The saturation field of the Kondo–Heisenberg model on the Lieb lattice

Spin-½ electrons move on an infinite two-dimensional lattice with sites A, B and C in each cell. Each site i also has a localized spin ½, labelled i′. Each cell's bonds, with the far end's cell offset in brackets, are A–B, A–C, B–A(1,0), C–A(0,1). Coordination numbers are 4 for A, and 2 for B and C.

  H = Σ_bonds [−t T_ij + J′ S_i′·S_j′] + Σ_sites J_K S_i·S_i′,

with T_ij = Σ_σ (c†_iσ c_jσ + h.c.), n_i = n_i↑ + n_i↓ and S_i the spin at i. Here t = 1, J′ = 1 and J_K = −4. There is n = 1 electron per site. A field adds −ω times the total Sᶻ. What is the least ω = ω_c at which the state with all spins up is a ground state?

Bounds are rounded outwards (lower ones down, upper ones up), and Lanczos's values of Δ up. Percentages come from the printed bounds.

A lower bound on ω_c. The polarized state cannot hop, and is an eigenstate of H with energy −2/3 per site. If one flipped spin changes H by Δ, a dilute gas of them wins for ω < −Δ. Apply 2 S⁻_A + 2 S⁻_A′ − S⁻_B − S⁻_B′ − S⁻_C − S⁻_C′, summed over the cells R with phase exp(ik·R) at k = (0, 0). Lanczos's recursion from this state has the diagonal elements −1.5, 95/22, 406/1265, ≈3.0802, ≈1.5527 and squared couplings 8.25, 920/121, 92664/13225, ≈8.3916. Numbers marked ≈ are rounded from exact fractions, which the later steps use. Two vectors give Δ = 31/22 − √(1024/121 + 8.25) ≤ −2.6790, and further ones −3.0919, −3.2957 and −3.3986.
A larger basis has every configuration, up to translation, that H reaches in a few steps from a flip within one site. With 134 of them, the lowest Δ is about −3.506 at k = (0, 0), −3.334 at (0, π/2), −3.071 at (0, π), −3.342 at (π/3, π/3), −2.885 at (2π/3, 2π/3), −2.842 at (π, π/2) and −2.431 at (π, π). At k = (0, 0) the proved bounds are:
steps | configurations | ω_c is at least
1 | 14 | 2.7720
2 | 30 | 3.1653
3 | 54 | 3.3092
4 | 94 | 3.4421
6 | 194 | 3.5518
9 | 402 | 3.6142
12 | 710 | 3.6382
The flip can also fall apart. A hole at k = (0, 0) changes H by at most −1.8284, and a distant down electron at k = (0, 0) by at most −1.8284, so ω_c ≥ 3.6568, which is better.

An upper bound. Spread the terms of one cell of H − ωSᶻ over equivalent places in a cluster operator h. The whole is then a positive sum of symmetric copies of h, so if all spins up is lowest in each, it is an exact ground state. The table has the least ω for which this was proved, with each type of term's total shared equally and with the shares optimized. The equivalent sites are B ~ C. Sites are named by position, so B10 is site B of cell (1,0).
row | sites | bonds | equal weights | optimized | excess over 3.6568 | seconds
(a) | A00 B00 | 1 | 4.297 | 4.297 | 18% | <0.1
(b) | A00 B00 C00 | 2 | 4.177 | 4.177 | 14% | <0.1
(c) | A00 B00 A10 | 2 | 4.097 | 4.097 | 12% | <0.1
(d) | B01 C10 A11 B11 | 3 | 4.097 | 4.097 | 12% | 0.3
(e) | A00 B00 C00 A01 | 3 | 4.548 | 4.039 | 10% | 0.5

Row (a), with sites numbered from 1 as listed, has bonds 12. At ω = 4.3, take
  h = −4 T_12 − 4 S_1·S_1′ − 8 S_2·S_2′ + 4 S_1′·S_2′ − 4.3 Sᶻ_1 − 4.3 Sᶻ_1′ − 8.6 Sᶻ_2 − 8.6 Sᶻ_2′.
All spins up has −14.9. With Sᶻ lower by ½, 1, 3/2, … the lowest levels exceed that by about 0.43, 0.005, 2.59, 1.49, 9.57, 12.94, 20.03, 25.80. So ω_c ≤ 4.3. The table's 4.297 has a separate certificate, not shown, with less rounded coefficients.

Row (b) has bonds 12 13. At ω = 4.18, take
  h = −4(T_12 + T_13)/2 − 4 S_1·S_1′ − 8(S_2·S_2′ + S_3·S_3′)/2 + 4(S_1′·S_2′ + S_1′·S_3′)/2 − 4.18 Sᶻ_1 − 4.18 Sᶻ_1′ − 8.36(Sᶻ_2 + Sᶻ_3)/2 − 8.36(Sᶻ_2′ + Sᶻ_3′)/2.
All spins up has −14.54. The levels exceed that by about 0.26, 0.004, 2.19, 1.41, 4.23, 5.59, 8.41, 9.77, 14.73, 16.72, 21.16, 25.08. So ω_c ≤ 4.18. The table's 4.177 has a separate certificate.

Row (c) has bonds 12 23. At ω = 4.1, take
  h = −4(T_12 + T_23)/2 − 4(S_1·S_1′ + S_3·S_3′)/2 − 8 S_2·S_2′ + 4(S_1′·S_2′ + S_2′·S_3′)/2 − 4.1(Sᶻ_1 + Sᶻ_3)/2 − 4.1(Sᶻ_1′ + Sᶻ_3′)/2 − 8.2 Sᶻ_2 − 8.2 Sᶻ_2′.
All spins up has −14.3. The levels exceed that by about 0.17, 0.003, 1.15, 0.82, 2.04, 2.06, 3.05, 3.59, 10.52, 13.98, 20.35, 24.60. So ω_c ≤ 4.1. The table's 4.097 has a separate certificate.

Row (e) has bonds 12 13 34. At ω = 4.04, take
  h = −1.089 T_12 − 1.998 T_13 − 0.913 T_34 − 4.305 S_1·S_1′ + 0.305 S_4·S_4′ − 1.672 S_2·S_2′ − 6.328 S_3·S_3′ + 2.034 S_1′·S_2′ + 0.505 S_1′·S_3′ + 1.461 S_3′·S_4′ − 2.91 Sᶻ_1 − 1.13 Sᶻ_4 − 3.022 Sᶻ_1′ − 1.018 Sᶻ_4′ − 2.287 Sᶻ_2 − 5.793 Sᶻ_3 − 3.487 Sᶻ_2′ − 4.593 Sᶻ_3′.
All spins up has −14.12. The levels exceed that by about 0.07, 0.001, 0.17, 0.11, 0.71, 1.21, 1.91, 2.43, 4.41, 6.03, 9.30, 10.65, 15.28, 16.81, 20.97, 24.24. So ω_c ≤ 4.04. The table's 4.039 has a separate certificate.

Row (e) is best, and equal weights reach only 4.097. Result: 3.6568 ≤ ω_c ≤ 4.039. So no larger complex can lie more than 0.3822 per flip below the best of the trial states. The upper bound comes from the separate certificate for row (e).